Ground-state bootstrap of a Kerr oscillator with two- and three-photon driving

A bosonic mode a has, with no cut-off on the number of quanta,
  H = 0.25a†³a³ − a†²a² + a†a − 0.25(a†² + a²) − 0.5(a†³ + a³) − (a†²a + a†a²).
Bound its lowest eigenvalue E₀ on both sides.

Bounds, including derived ones, are rounded outwards (lower ones down, upper ones up). Widths and growth factors come from the printed numbers, and keep two significant digits.

Means are taken in a ground state, averaged over complex conjugation, so they are real. The equation of motion is
  [a, H] = 0.75a†²a³ − 2a†a² − 1.5a†² − 2a†a − a² − 0.5a† + a
For y(m, n) = ⟨a†ᵐaⁿ⟩, stationarity is the recursion
  0.75(m − n) y(m + 2, n + 2) + 0.25(m − n)(3m + 3n − 11) y(m + 1, n + 1) + 1.5n y(m + 2, n − 1) − (m − 2n) y(m + 1, n) − (2m − n) y(m, n + 1) − 1.5m y(m − 1, n + 2) + 0.5n y(m + 1, n − 1) + 0.25(m − n)(m² + mn + n² − 7m − 7n + 10) y(m, n) − 0.5m y(m − 1, n + 1) + 1.5n(n − 1) y(m + 1, n − 2) + n(n − 1) y(m, n − 1) − m(m − 1) y(m − 1, n) − 1.5m(m − 1) y(m − 2, n + 1) + 0.25n(n − 1) y(m, n − 2) − 0.25m(m − 1) y(m − 2, n) + 0.5n(n − 2)(n − 1) y(m, n − 3) − 0.5m(m − 2)(m − 1) y(m − 3, n) = 0
Some of its first cases, as ⟨[O, H]⟩ = 0, are
  O = a: 0.75⟨a†²a³⟩ − 2⟨a†a²⟩ − 2.5⟨a²⟩ − 2⟨a†a⟩ + 0.5⟨a⟩ = 0
  O = a²: 1.5⟨a†²a⁴⟩ − 2.5⟨a†a³⟩ − 2⟨a³⟩ − 7⟨a†a²⟩ − ⟨a†a⟩ − 5⟨a⟩ − 0.5 = 0
  O = a†a²: 0.75⟨a†³a⁴⟩ − 0.5⟨a†²a³⟩ + 1.5⟨a⁴⟩ − 3⟨a†a³⟩ − 3⟨a†²a²⟩ + 0.5⟨a³⟩ − 2⟨a†a²⟩ − 3⟨a²⟩ − 2⟨a†a⟩ − 0.5⟨a⟩ = 0
  O = a³: 2.25⟨a†²a⁵⟩ − 1.5⟨a†a⁴⟩ − 3⟨a⁴⟩ − 6⟨a†a³⟩ − 4.5⟨a†²a²⟩ − 1.5⟨a³⟩ − 1.5⟨a†a²⟩ − 6⟨a²⟩ − 9⟨a†a⟩ − 1.5⟨a⟩ − 3 = 0
No operator lowers the ground energy, so ⟨O†[H, O]⟩ ≥ 0:
  O = a: −0.75⟨a†³a³⟩ + 2⟨a†²a²⟩ + 1.5⟨a³⟩ + 3⟨a†a²⟩ + 0.5⟨a²⟩ − ⟨a†a⟩ ≥ 0
  O = a†: 0.75⟨a†³a³⟩ + 0.25⟨a†²a²⟩ − 1.5⟨a³⟩ − 3⟨a†a²⟩ − 0.5⟨a²⟩ − 3⟨a†a⟩ − 4⟨a⟩ + 1 ≥ 0
  O = a†a: 4.5⟨a³⟩ + ⟨a†a²⟩ + ⟨a²⟩ ≥ 0
  O = a²: −1.5⟨a†⁴a⁴⟩ + 2.5⟨a†³a³⟩ + 3⟨a†a⁴⟩ + 6⟨a†²a³⟩ + ⟨a†a³⟩ + 3⟨a³⟩ + 2⟨a†a²⟩ + 0.5⟨a²⟩ ≥ 0
  O = a†²: 1.5⟨a†⁴a⁴⟩ + 9.5⟨a†³a³⟩ − 3⟨a†a⁴⟩ − 6⟨a†²a³⟩ − ⟨a†a³⟩ + 3⟨a†²a²⟩ − 9⟨a³⟩ − 30⟨a†a²⟩ − 2.5⟨a²⟩ − 15⟨a†a⟩ − 24⟨a⟩ ≥ 0

For a short certificate, H equals −28.2 + v†Gv, where the positive pivots of G's Gaussian elimination show that it is a sum of squares:
  v = (a†a², a², a†a, a, a†, 1), G = [0.25, 0.2864, −0.2864, −1.565, −0.0762, 0.7604; 0.2864, 0.498, 0.0762, −1.967, −0.5, −0.991; −0.2864, 0.0762, 1.382, 1.485, −0.992, −5.857; −1.565, −1.967, 1.485, 10.189, 0.8172, −3.781; −0.0762, −0.5, −0.992, 0.8172, 1.143, 4.773; 0.7604, −0.991, −5.857, −3.781, 4.773, 27.057], pivots ≈ 0.25, 0.17, 0.092, 0.090, 0.0044, 0.050
So E₀ ≥ −28.2.

By themselves, squares O†O with O above degree 3 add nothing, since their leading terms can't cancel. They count in the rows that impose both ⟨O†O⟩ ≥ 0 and ⟨O†[H, O]⟩ ≥ 0. The table has the least and greatest ⟨H⟩ that the constraints allow, for all O up to a degree, from exactly checked semidefinite duals. The width between them is relative to 3.26, the best upper bound's gain over the best coherent state, whose energy is about −24.863.

constraints | free moments | lower | upper | width | seconds
squares only | 15 | −28.12532 | none | — | 0.02
both, degree 3 | 18 | −28.12530 | 0.53 | 8.8 | 0.07
both, degree 4 | 23 | −28.1251445 | −0.21 | 8.6 | 0.1
both, degree 5 | 28 | −28.12514102 | −28.040 | 0.026 | 0.3
both, degree 6 | 33 | −28.12514101 | −28.125120 | 6.4×10⁻⁶ | 0.6
both, degree 7 | 38 | −28.12514101 | −28.12514100 | 3.1×10⁻⁹ | 1

A trial state with 70 oscillator states gives E₀ ≤ −28.12514100. With constraints left out at degree 6, and a looser tolerance that alone can cost up to 4×10⁻⁸, each bound's distance from the opposite end of the best interval, [−28.12514101, −28.12514100], grows by the factor in brackets:

restriction | lower | upper
O above degree 3 only annihilates | −28.125183 (×4200) | −0.56 (×1.3×10⁶)
O above degree 3 has at most one creation operator | −28.1251422 (×120) | −21.92 (×3.0×10⁵)
⟨O†[H, O]⟩ ≥ 0 only to degree 5, stationarity kept | −28.12514102 (×2.0) | −28.12500 (×6.7)
⟨O†O⟩ only to degree 5 | −28.12514103 (×3.0) | −28.1202 (×240)

With ⟨H⟩ at most the trial state's energy, the constraints bound other means, beside uncertified values.

mean of | certified at degree 6 | an optimum with squares only
a†a | [5.84717, 5.84718] | 5.85
a†²a² | [30.94999, 30.95000] | 30.95
a† + a | [4.76267, 4.76268] | 4.76
a†² + a² | [10.51253, 10.51254] | 10.51

The best coherent state, rounded to a = 2.3, gives E₀ ≤ −24.831. The ratio ⟨a†²a²⟩/⟨a†a⟩² is in [0.9052, 0.9053], so the number distribution is narrower than Poisson's. The variance of a + a† is in [0.5237, 0.5239], below the vacuum's 1.